Bottom of the lowest band, from local energies, in a hexagonal lattice with plane group p6mm

A particle in the infinite continuum has H = −∇² + V, where

V = −0.4 C₁ + 0.3 C₂
C₁ = cos(2x − y) + cos(x − 2y) + cos(x + y)
C₂ = cos(4x − 3y) + cos(4x − y) + cos(3x − 4y) + cos(3x + y) + cos(x − 4y) + cos(x + 3y)

The coordinates are the phases bᵢ·r of the cell's reciprocal basis, so ∇² = ∂x² + ∂x∂y + ∂y², with energies in units of ħ²b₁²/2m. Reciprocal vectors G = (h, j) have integer entries, and |G|² = h² + hj + j². Bound the least energy E₀, which is measured from V's mean.

Bounds are rounded outwards (lower ones down, upper ones up). Percentages come from the printed numbers.

Term by term V ≥ −(0.4×3 + 0.3×6) = −3, and subdividing the cell proves V ≥ v = −2.11. To improve on E₀ ≥ −2.11, write H = (∇ + ∇S)†·(∇ + ∇S) + ε, with S real and periodic. Here ε = V + ∇²S − |∇S|² is the local energy of exp(−S). The first term is nonnegative and annihilates exp(−S), so min ε ≤ E₀ ≤ max ε (Barta).

Build S from C₁ and C₂. Each symmetrized wave C below has −∇²C = tC, so its coefficient in ∇Cᵢ·∇Cⱼ is that in CᵢCⱼ times (tᵢ + tⱼ − t)/2.

wave | t | size at most
C₁ | 3 | 3
C₂ | 13 | 6
C₃ = cos 2x + cos 2y + cos(2x − 2y) | 4 | 3
C₄ = cos(3x − 2y) + cos(3x − y) + cos(2x − 3y) + cos(2x + y) + cos(x − 3y) + cos(x + 2y) | 7 | 6
C₅ = cos 3x + cos 3y + cos(3x − 3y) | 9 | 3
C₆ = cos(4x − 2y) + cos(2x − 4y) + cos(2x + 2y) | 12 | 3
C₇ = cos(5x − 3y) + cos(5x − 2y) + cos(3x − 5y) + cos(3x + 2y) + cos(2x − 5y) + cos(2x + 3y) | 19 | 6
C₈ = cos 5x + cos 5y + cos(5x − 5y) | 25 | 3
C₉ = cos(6x − 3y) + cos(3x − 6y) + cos(3x + 3y) | 27 | 3
C₁₀ = cos(6x − 4y) + cos(6x − 2y) + cos(4x − 6y) + cos(4x + 2y) + cos(2x − 6y) + cos(2x + 4y) | 28 | 6
C₁₁ = cos(7x − 5y) + cos(7x − 2y) + cos(5x − 7y) + cos(5x + 2y) + cos(2x − 7y) + cos(2x + 5y) | 39 | 6
C₁₂ = cos(8x − 4y) + cos(4x − 8y) + cos(4x + 4y) | 48 | 3
C₁₃ = cos 7x + cos 7y + cos(7x − 7y) | 49 | 3
C₁₄ = cos(8x − 6y) + cos(8x − 2y) + cos(6x − 8y) + cos(6x + 2y) + cos(2x − 8y) + cos(2x + 6y) | 52 | 6

C₁² = 3/2 + C₁ + C₅ + (1/2) C₆, so |∇C₁|² = 9/2 + (3/2) C₁ − (3/2) C₅ − (3/2) C₆
C₁C₂ = C₃ + (1/2) C₄ + (1/2) C₂ + (1/2) C₇ + C₈ + (1/2) C₁₀, so ∇C₁·∇C₂ = 6 C₃ + (9/4) C₄ + (3/4) C₂ − (3/4) C₇ − (9/2) C₈ − 3 C₁₀
C₂² = 3 + C₁ + C₃ + C₂ + C₈ + C₉ + C₁₁ + C₁₂ + C₁₃ + (1/2) C₁₄, so |∇C₂|² = 39 + (23/2) C₁ + 11 C₃ + (13/2) C₂ + (1/2) C₈ − (1/2) C₉ − (13/2) C₁₁ − 11 C₁₂ − (23/2) C₁₃ − (13/2) C₁₄

For S = s₁C₁ + s₂C₂, ε has mean −4.5 s₁² − 39 s₂², and its terms include C₁ times −0.4 − 3 s₁ − 1.5 s₁² − 11.5 s₂² and C₂ times 0.3 − 13 s₂ − 1.5 s₁s₂ − 6.5 s₂².

The coefficients −2/15 and 3/130 would make ∇²S cancel V. Tuned for a term-by-term estimate, S = −0.14 C₁ + 0.023 C₂ gives
ε = −0.108831 − 0.0154835 C₁ + 0.0023915 C₂ + 0.032821 C₃ + 0.01449 C₄ + 0.0294 C₅ + 0.0294 C₆ − 0.00483 C₇ − 0.0292445 C₈ + 0.0002645 C₉ − 0.01932 C₁₀ + 0.0034385 C₁₁ + 0.005819 C₁₂ + 0.0060835 C₁₃ + 0.0034385 C₁₄.
The waves add up to at most 0.7330 in size, so E₀ ≥ −0.842.

Tuned for the true minimum, S = −0.13 C₁ + 0.021 C₂ gives
ε = −0.093249 − 0.0404215 C₁ + 0.0282285 C₂ + 0.027909 C₃ + 0.012285 C₄ + 0.02535 C₅ + 0.02535 C₆ − 0.004095 C₇ − 0.0247905 C₈ + 0.0002205 C₉ − 0.01638 C₁₀ + 0.0028665 C₁₁ + 0.004851 C₁₂ + 0.0050715 C₁₃ + 0.0028665 C₁₄.
Subdivision proves −0.307 ≤ ε ≤ 0.14 everywhere.

Since min ε is concave in S, it can be maximized numerically, and then proved by subdivision. The listed waves join S in order of their terms' sizes in the last ε above. The shortfall is measured from the upper end of −0.114475 ≤ E₀ ≤ −0.114474, which Ritz's method and a Schur complement give in 483 fully symmetric functions (the ground state is positive, so it has that symmetry).

waves in S | rounded coefficients of C₁, C₂ | E₀ ≥ | relative shortfall | time
C₁ and C₂ | −0.13, 0.021 | −0.300 | 162% | 12 ms
+ C₃, C₁₀ | −0.13, 0.022 | −0.230 | 101% | 35 ms
+ C₅, C₆, C₈ | −0.14, 0.022 | −0.152 | 33% | 57 ms
+ C₄, C₇, C₉, C₁₁, C₁₂, C₁₃, C₁₄ | −0.14, 0.023 | −0.130 | 14% | 0.2 s
+ 14 more from the previous row's ε | −0.14, 0.023 | −0.1156 | 0.98% | 1.1 s

Second-order perturbation theory gives −0.4²×(3/2)/3 − 0.3²×3/13 ≈ −0.1008, which is provably too high, by about 12% of |E₀|.

Scale V by λ, and compare the first row's bound and relative shortfall with those of the Schur complement on the 8 functions of least t, which lowers λV among the rest to a floor proved afresh for each λ. Barta's bounds use the unrounded coefficients.

λ | E₀ at most | floor of λV | rounded coefficients in S | Barta | Schur
0.25 | −0.006508318 | −0.526 | −0.034, 0.0058 | −0.01922 (195%) | −0.006508345 (0.00041%)
1 | −0.114474 | −2.11 | −0.13, 0.021 | −0.300 (162%) | −0.114507 (0.029%)
4 | −2.278 | −8.41 | −0.37, 0.055 | −3.11 (37%) | −2.319 (1.8%)
16 | −19.57 | −33.7 | −0.98, 0.12 | −20.57 (5.1%) | −23.7 (21%)

Barta's bound is the higher only at λ = 16.